Density-matrix bounds for cis-difluorodiazene (FNNF) as the N1–F1 bond stretches, (8e, 8o)

The model geometry is planar C2v, with these bond lengths in Å: N1–F1, N2–F2 1.36; N1–N2 1.21. Angle: F1–N1–N2 115°. Dihedral: F1–N1–N2–F2 0°. From there N1–F1 is set to r = 1.2, 1.36, 1.6, 2, 2.3, 2.7 and 3.4 Å, the pieces moving rigidly. At each point H is the Coulomb Hamiltonian of 8 electrons in the 8 natural orbitals of a ¹A′ CASSCF/cc-pVDZ solution, with 12 inner orbitals (10 a′, 2 a″) kept full. This finite model is defined by its integrals in double precision, and its lower bounds say nothing about the continuum.

Orbitals at 1.36 Å (Cs labels; main atomic weights):
1 (a′): σ(N1–N2); N 2p 89%
2 (a′): σ(N–F); F 2p 55%, N 2p 43%
3 (a′): σ(N–F); F 2p 69%, N 2p 30%
4 (a″): π(N1–N2); N 2p 98%
5 (a″): π*(N1–N2); N 2p 94%
6 (a′): σ*(N–F); N 2p 40%, F 2p 37%
7 (a′): mixed; N 2p 53%, F 2p 24%
8 (a′): σ*(N1–N2); N 2p 70%, N 2s 20%

E(r) is H's lowest singlet eigenvalue, in millihartree (mEh) from −307.596 hartree. The correlation energy will mean its depth below the restricted Hartree–Fock solution of H that is reached from Φ, the closed-shell determinant of these orbitals with most weight in that state. How do the lower bounds hold up along this path, and do MP2 or coupled cluster fall below them?

Energy bounds are rounded outwards (lower ones down, upper ones up), and MP2, CCSD and CCSD(T) energies towards E. The bounds' gaps, and the percentages that follow, come from the printed numbers.

⟨H⟩ is linear in the one- and two-electron density matrices (the moments), so its minimum under conditions that every state obeys is a lower bound, here certified in interval arithmetic. The minimizing moments are called the optimum. With annihilators a, occupations n = a†a and their total N, ⟨B†B⟩ ≥ 0 for any linear combination B of monomials aa (D), a†a† (Q) or a†a (G). For aaa (T1) or a†aa (T2), the three-electron terms cancel in ⟨B†B + BB†⟩ ≥ 0. The moments are spin-invariant, and obey the sum rules ⟨X(N − 8)⟩ = ⟨XS_z⟩ = 0 for X = 1 or a†a.

Full CI gives the trial state Ψ (¹A′), which is numerically exact, so the gaps below are the lower bounds' own slack.
r | natural occupations | weight of Φ | correlation energy | E ≤
1.2 Å | 1.98 1.98 1.96 1.92 0.08 0.04 0.02 0.02 | 0.92 | 149 | −133.839
1.36 Å | 1.98 1.96 1.95 1.92 0.08 0.05 0.04 0.02 | 0.91 | 163 | −163.804
1.6 Å | 1.98 1.95 1.92 1.88 0.13 0.08 0.05 0.02 | 0.87 | 191 | −157.316
2 Å | 1.97 1.95 1.92 1.60 0.40 0.08 0.05 0.02 | 0.74 | 254 | −133.896
2.3 Å | 1.97 1.95 1.92 1.38 0.62 0.08 0.05 0.02 | 0.63 | 305 | −125.169
2.7 Å | 1.97 1.95 1.92 1.19 0.81 0.08 0.05 0.02 | 0.54 | 359 | −120.659
3.4 Å | 1.97 1.95 1.92 1.03 0.97 0.08 0.05 0.02 | 0.47 | 418 | −118.972

Lower bounds, with each gap as a share of the correlation energy:
r | DQ | DQG | DQG+T1 | DQG+T1+T2
1.2 Å | −1016 (592%) | −145.76 (8.0%) | −137.30 (2.3%) | −134.266 (0.29%)
1.36 Å | −1286 (688%) | −177.85 (8.6%) | −168.17 (2.7%) | −164.368 (0.35%)
1.6 Å | −1437 (670%) | −174.35 (8.9%) | −163.26 (3.1%) | −158.146 (0.43%)
2 Å | −1462 (523%) | −154.9 (8.3%) | −141.86 (3.1%) | −135.087 (0.47%)
2.3 Å | −1443 (432%) | −147.2 (7.2%) | −133.56 (2.8%) | −126.448 (0.42%)
2.7 Å | −1417 (361%) | −142.8 (6.2%) | −128.91 (2.3%) | −121.959 (0.36%)
3.4 Å | −1386 (303%) | −141.0 (5.3%) | −126.87 (1.9%) | −120.273 (0.31%)
mean seconds | 0.2 | 0.4 | 0.8 | 6.1

Next is the DQG optimum, uncertified. An eigenvalue is the least value of a condition's mean square over B with coefficients of norm 1 (– if above −10⁻⁵).
r | DQG gap | largest difference from Ψ's occupations | T1 eigenvalue | T2 eigenvalue | gap closed by T1
1.2 Å | 11.921 | 0.010 | −0.0061 | −0.0091 | 71%
1.36 Å | 14.046 | 0.013 | −0.0081 | −0.011 | 69%
1.6 Å | 17.034 | 0.017 | −0.012 | −0.015 | 65%
2 Å | 21.004 | 0.019 | −0.015 | −0.021 | 62%
2.3 Å | 22.031 | 0.020 | −0.015 | −0.022 | 62%
2.7 Å | 22.141 | 0.020 | −0.015 | −0.021 | 63%
3.4 Å | 22.028 | 0.020 | −0.015 | −0.021 | 64%

At 1.36 Å, Ψ has the leading weights |22220000⟩ 0.908, |22202000⟩ 0.030, |21120110⟩ 0.017 (digits are occupations of that point's natural orbitals, in order). The DQG optimum violates T2, for example on orbitals 2, 3 [σ(N–F)], 6 [σ*(N–F)] and 7 [mixed]. Take B₁ = a†₇↓a₆↑a₂↓ and B₂ = a†₆↓a₆↑a₃↓ (braces are anticommutators).
rounded mean of | Ψ | DQG
{B₁†, B₁} = n₂↓n₆↑(1−n₇↓) + (1−n₂↓)(1−n₆↑)n₇↓ = n₇↓ + n₂↓n₆↑ − n₂↓n₇↓ − n₆↑n₇↓ | 0.0132 | 0.0110
{B₂†, B₂} = n₃↓n₆↑(1−n₆↓) + (1−n₃↓)(1−n₆↑)n₆↓ | 0.0087 | 0.0031
{B₁†, B₂} = −[n₆↑ + (1−n₆↑)]a†₂↓a†₆↓a₇↓a₃↓ = −a†₂↓a†₆↓a₇↓a₃↓ | 0.0088 | 0.0081
In the last column the cross term's size exceeds the Cauchy–Schwarz limit √(0.0110×0.0031) = 0.0058. For B = B₁ − 2B₂, ⟨B†B + BB†⟩ = 0.0110 + 4×0.0031 − 4×0.0081 = −0.0090, against 0.0128 in Ψ. Alone, this 2×2 block gives E ≥ −177.76, closing 0.6% of the gap.

That optimum also violates T1, for example on orbitals 3 [σ(N–F)], 6 [σ*(N–F)] and 7 [mixed]. Take B₁ = a₇↑a₆↓a₃↑ and B₂ = a₇↑a₆↑a₃↓.
rounded mean of | Ψ | DQG
{B₁†, B₁} = n₃↑n₆↓n₇↑ + (1−n₃↑)(1−n₆↓)(1−n₇↑) = 1 − n₃↑ − n₆↓ − n₇↑ + n₃↑n₆↓ + n₃↑n₇↑ + n₆↓n₇↑ | 0.0080 | 0.0046
{B₂†, B₂} = n₃↓n₆↑n₇↑ + (1−n₃↓)(1−n₆↑)(1−n₇↑) | 0.0011 | −0.0001
{B₁†, B₂} = [n₇↑ + (1−n₇↑)]a†₃↑a†₆↓a₆↑a₃↓ = a†₃↑a†₆↓a₆↑a₃↓ | 0.0016 | 0.0033
The last column's −0.0001 for B₂ is already impossible, and the cross term makes it worse. For B = B₁ − 2B₂, ⟨B†B + BB†⟩ = 0.0046 − 4×0.0001 − 4×0.0033 = −0.0090, against 0.0060 in Ψ. Alone, this 2×2 block gives E ≥ −177.79, closing 0.4% of the gap.

At 2.7 Å, where the DQG gap is largest in mEh, Ψ has the leading weights |22220000⟩ 0.544, |22202000⟩ 0.370, |22020200⟩ 0.017. The DQG optimum violates T2, for example on orbitals 2 [σ(N2–F2)], 6 [π*(N1–N2)] and 7 [σ*(N2–F2)]. Take B₁ = a†₆↑a₇↑a₂↑ and B₂ = a†₆↓a₇↑a₂↓.
rounded mean of | Ψ | DQG
{B₁†, B₁} = n₂↑(1−n₆↑)n₇↑ + (1−n₂↑)n₆↑(1−n₇↑) = n₆↑ − n₂↑n₆↑ + n₂↑n₇↑ − n₆↑n₇↑ | 0.0082 | 0.0021
{B₂†, B₂} = n₂↓(1−n₆↓)n₇↑ + (1−n₂↓)n₆↓(1−n₇↑) | 0.0062 | −0.0011
{B₁†, B₂} = −[n₇↑ + (1−n₇↑)]a†₂↑a†₆↓a₆↑a₂↓ = −a†₂↑a†₆↓a₆↑a₂↓ | −0.0006 | −0.0041
The last column's −0.0011 for B₂ is already impossible, and the cross term makes it worse. For B = B₁ + B₂, ⟨B†B + BB†⟩ = 0.0021 − 0.0011 − 2×0.0041 = −0.0072, against 0.0132 in Ψ. Alone, this 2×2 block gains next to nothing.

That optimum also violates T1, for example on orbitals 2 [σ(N2–F2)], 6 [π*(N1–N2)] and 7 [σ*(N2–F2)]. Take B₁ = a₇↑a₆↓a₂↑ and B₂ = a₇↑a₆↑a₂↓.
rounded mean of | Ψ | DQG
{B₁†, B₁} = n₂↑n₆↓n₇↑ + (1−n₂↑)(1−n₆↓)(1−n₇↑) = 1 − n₂↑ − n₆↓ − n₇↑ + n₂↑n₆↓ + n₂↑n₇↑ + n₆↓n₇↑ | 0.0081 | 0.0030
{B₂†, B₂} = n₂↓n₆↑n₇↑ + (1−n₂↓)(1−n₆↑)(1−n₇↑) | 0.0061 | −0.0002
{B₁†, B₂} = [n₇↑ + (1−n₇↑)]a†₂↑a†₆↓a₆↑a₂↓ = a†₂↑a†₆↓a₆↑a₂↓ | 0.0006 | 0.0041
The last column's −0.0002 for B₂ is already impossible, and the cross term makes it worse. For B = B₁ − B₂, ⟨B†B + BB†⟩ = 0.0030 − 0.0002 − 2×0.0041 = −0.0054, against 0.0130 in Ψ. Alone, this 2×2 block gains next to nothing.

At 3.4 Å, Ψ has the leading weights |22220000⟩ 0.470, |22202000⟩ 0.443, |22020200⟩ 0.014. The DQG optimum violates T1, for example on orbitals 3 [π(N1–N2)], 4 [σ(N1–F1)], 5 [σ*(N1–F1)] and 6 [π*(N1–N2)]. Take B₁ = a₆↑a₅↑a₃↑ and B₂ = a₆↑a₄↑a₃↑.
rounded mean of | Ψ | DQG
{B₁†, B₁} = n₃↑n₅↑n₆↑ + (1−n₃↑)(1−n₅↑)(1−n₆↑) = 1 − n₃↑ − n₅↑ − n₆↑ + n₃↑n₅↑ + n₃↑n₆↑ + n₅↑n₆↑ | 0.0010 | 0.0014
{B₂†, B₂} = n₃↑n₄↑n₆↑ + (1−n₃↑)(1−n₄↑)(1−n₆↑) | 0.0010 | −0.0004
{B₁†, B₂} = [n₃↑n₆↑ − (1−n₃↑)(1−n₆↑)]a†₅↑a₄↑ = −(1 − n₃↑ − n₆↑)a†₅↑a₄↑ | 0.0000 | 0.0036
The last column's −0.0004 for B₂ is already impossible, and the cross term makes it worse. For B = B₁ − B₂, ⟨B†B + BB†⟩ = 0.0014 − 0.0004 − 2×0.0036 = −0.0062, against 0.0020 in Ψ. Alone, this 2×2 block gains next to nothing.

MP2, CCSD (iterated from the CISD amplitudes) and CCSD(T) are floating-point values for the same H, on the restricted Hartree–Fock solution that Φ relaxes to. A value below a lower bound is marked with the first rung that shows it. A ? means that the printed bounds do not decide. Unmarked values lie above E.
r | HOMO–LUMO gap (hartree) | MP2 | CCSD | CCSD(T)
1.2 Å | 0.79 | −102.6 | −132.91 | −133.39
1.36 Å | 0.79 | −128.0 | −162.57 | −163.29
1.6 Å | 0.76 | −110.8 | −155.2 | −156.76
2 Å | 0.45 | −60.1 | −129.4 | −134.39 ?
2.3 Å | 0.34 | −35.2 | −119.1 | −128.1 < DQG+T1+T2
2.7 Å | 0.25 | −29.7 | −113.7 | −127.7 < DQG+T1+T2
3.4 Å | 0.16 | −81.5 | −111.4 | −131.8 < DQG+T1
CCSD(T) is below this H's exact energy at 2.3 Å, 2.7 Å and 3.4 Å, at 3.4 Å by at least −120.273 − (−131.8) = 11.527 mEh (2.8% of the correlation energy).

One point's lower bound and another's upper bound enclose E(3.4 Å) − E(1.36 Å), which the trial energies put at 44.832.
conditions | at least | at most | width over that
DQG | −141.0 − (−163.804) = 22.804 | −118.972 − (−177.85) = 58.878 | 80%
DQG+T1 | −126.87 − (−163.804) = 36.934 | −118.972 − (−168.17) = 49.198 | 27%
DQG+T1+T2 | −120.273 − (−163.804) = 43.531 | −118.972 − (−164.368) = 45.396 | 4.2%
DQG+T1 proves that 1.36 Å is the lowest of these points in this orbital space, whereas DQG cannot rule out 1.6 Å.